Frustrated array of π junctions on the Shastry–Sutherland lattice: moment bootstrap

On the infinite Shastry–Sutherland lattice (a square lattice with orthogonal diagonals in every second square), each site has a phase θ and an integer charge n = −i∂/∂θ. A site has 4 square bonds and 1 diagonal bond. With θ_ij = θ_i − θ_j,
H = ½ Σ n_i² + 0.1 Σ_square cos θ_ij + 0.3 Σ_diagonal cos θ_ij.
Bound the ground-state energy per site, e.

Bounds and proved ranges are rounded outwards (lower ends down, upper ends up). Gaps come from the rounded bounds.

A first lower bound is an uncertainty relation. Let C + iS = −0.1 Σ_square exp i(θ − θ_j) − 0.3 exp i(θ − θ_diagonal) around a site, so that C² + S² ≤ 0.49. For A = n − i(2/3)S, A†A ≥ 0 reads n² ≥ (2/3)C − (4/9)S². A site's energy is at least ½n² − ½C ≥ (2/9)C² − (1/6)C − 49/450, so e ≥ −0.141.

Trial states give the upper bounds 0 from mean-field theory, which has n = 0; −0.0232 from a product of clusters of 4 sites.

The bootstrap works with the moments of a large periodic lattice's ground state, which stays a ground state when averaged over the space group, complex conjugation, the global phase and (θ, n) → (−θ, −n). Let 1 be a neighbour of site 0 across a square bond and 2 be a neighbour across a diagonal bond, with a prime for another such neighbour, and average over the choices. Products are Weyl-ordered. Then
e = ½⟨n²⟩ + 0.2⟨cos(θ₀ − θ₁)⟩ + 0.15⟨cos(θ₀ − θ₂)⟩.
Minimizing this under constraints that the ground state obeys gives a lower bound. For any operators O, the matrix ⟨O†O′⟩ is positive (positivity), and ⟨[H, O]⟩ = 0 (stationarity). As no O can lower the energy, the matrix G(O, O′) = ½⟨O†[H, O′] + O′†[H, O]⟩ is positive too (stability). For example,
⟨[H, n₀ exp i(θ₀ − θ₁)]⟩ = 0.05 + 0.15⟨cos(θ₁ − θ₁′)⟩ + 0.15⟨cos(θ₁ − θ₂)⟩ − ⟨n₀n₁ cos(θ₀ − θ₁)⟩ + ⟨n₀² cos(θ₀ − θ₁)⟩ − 0.05⟨cos(2θ₀ − 2θ₁)⟩ − 0.15⟨cos(2θ₀ − θ₁ − θ₁′)⟩ − 0.15⟨cos(2θ₀ − θ₁ − θ₂)⟩ = 0
⟨[H, n₀ exp i(θ₀ − θ₂)]⟩ = 0.15 + 0.2⟨cos(θ₁ − θ₂)⟩ − ⟨n₀n₂ cos(θ₀ − θ₂)⟩ + ⟨n₀² cos(θ₀ − θ₂)⟩ − 0.15⟨cos(2θ₀ − 2θ₂)⟩ − 0.2⟨cos(2θ₀ − θ₁ − θ₂)⟩ = 0
G(n, n) = −0.2⟨cos(θ₀ − θ₁)⟩ − 0.15⟨cos(θ₀ − θ₂)⟩
G(exp(iθ), exp(iθ)) = 1/2
G(n exp(iθ), n exp(iθ)) = 1/8 + (3/2)⟨n²⟩ − 0.2⟨cos(θ₀ − θ₁)⟩ − 0.15⟨cos(θ₀ − θ₂)⟩
G(exp(iθ), n exp(iθ)) = 1/4 + ⟨n²⟩

The first rung is positivity for the operators 1, n₀, and n_j and exp ±iθ_0j for the 5 neighbours j of site 0. Later rungs add stationarity and stability, which grow with the moments in use, and these groups of operators (not counting any that the first rung has):
phases (17 operators): exp iθ within two steps
far (45 operators): n and exp iθ_ij on bonds with an end within one step
two-step (42 operators): exp iθ_ik for two-step paths ijk that contain site 0
doubles (70 operators): exp 2iθ_ij on bonds at site 0, and exp ±i(θ_ji + θ_jk) for paths ijk that contain site 0
kicks (32 operators): exp iθ_i times 1, n_i, n_j or exp iθ_ij on the same bonds
currents (20 operators): n_i exp ±iθ_ij there
Each dual certificate is checked in interval arithmetic. Its residual is controlled by a priori bounds from ⟨n²⟩ ≤ 0.71, which holds because e is at most the energy of n = 0.

Each row keeps the earlier constraints. Where there was a choice, the first column shows the gap that each candidate would leave, and the best was taken. Gaps to −0.0232 are relative to the best trial state's gain over the state n = 0, which is 0.0232.
gap if added | added | moments | largest matrix | e ≥ | gap | seconds (other candidates excluded)
– | first rung | 21 | 17 | −0.0594 | 156% | 0.02
phases 156%, far 146%, two-step 110%, doubles 79%, kicks 56%, currents 56%, stationarity 156%, stability 156% | kicks | 83 | 32 | −0.0362 | 56% | 0.03
phases 52%, far 56%, two-step 55%, doubles 54%, currents 56%, stationarity 53%, stability 55% | phases | 129 | 43 | −0.0352 | 52% | 0.06
far 52%, two-step 52%, doubles 49%, currents 52%, stationarity 48%, stability 50% | stationarity | 129 | 43 | −0.0343 | 48% | 0.06
far 47%, two-step 48%, doubles 47%, currents 47%, stability 43% | stability | 649 | 43 | −0.0332 | 43% | 0.7
far 43%, two-step 43%, doubles 38%, currents 38% | currents | 649 | 43 | −0.0319 | 38% | 0.8
far 34%, two-step 32%, doubles 31% | doubles | 1587 | 107 | −0.0304 | 31% | 7
far 30%, two-step 28% | two-step | 1803 | 149 | −0.0296 | 28% | 9
– | far | 2658 | 188 | −0.0295 | 27% | 29
The last rung has 190 stationarity equations. Its gap is 34% without currents, 31% without doubles, 30% without two-step, 28% without stability, 28% without stationarity, 28% without far and still 27% without phases or without kicks.

Some optimal moments of the first and last rungs follow. They are uncertified, and quantities at an optimum use their unrounded values. Extremizing a moment on the last rung, with the energy held below the best trial state's, proves a range for it. A dash marks a first-rung moment that isn't in e, or a range that wasn't calculated.
moment | first rung | last rung | proved range
⟨n²⟩ | 0.066 | 0.055 | 0.040 to 0.093
⟨cos(θ₀ − θ₁)⟩ | −0.208 | −0.086 | −0.135 to −0.035
⟨cos(θ₀ − θ₂)⟩ | −0.34 | −0.26 | −0.34 to −0.19
⟨n₀n₁⟩ | – | −0.004 | –
⟨cos(2θ₀ − 2θ₁)⟩ | – | −0.001 | –
At the last optimum, G(exp(iθ), n exp(iθ))² ≤ G(exp(iθ), exp(iθ)) G(n exp(iθ), n exp(iθ)) reads 0.305² ≤ 0.500 × 0.263. In all, −0.0295 ≤ e ≤ −0.0232. Fitted to the last rung's moments, the operator A ≈ n₀ + 0.095i Σ_square sin θ_0j + 0.29i Σ_diagonal sin θ_0j + 0.0016i Σ_square sin 2θ_0j + 0.018i Σ_diagonal sin 2θ_0j has ⟨A†A⟩ = 0.00086 before rounding, against 0.055 for its first term alone, so its square is a nearly tight constraint.

With kicks, phases, stationarity, stability and currents added, at other Josephson couplings:
factor | e ≥ | trial state's e | ⟨n²⟩
1/4 | −0.00200 | −0.00154 | 0.0036 to 0.0060
1/2 | −0.0081 | −0.0060 | 0.012 to 0.029
2 | −0.114 | −0.083 | 0.08 to 0.29
4 | −0.338 | −0.260 | 0.19 to 0.56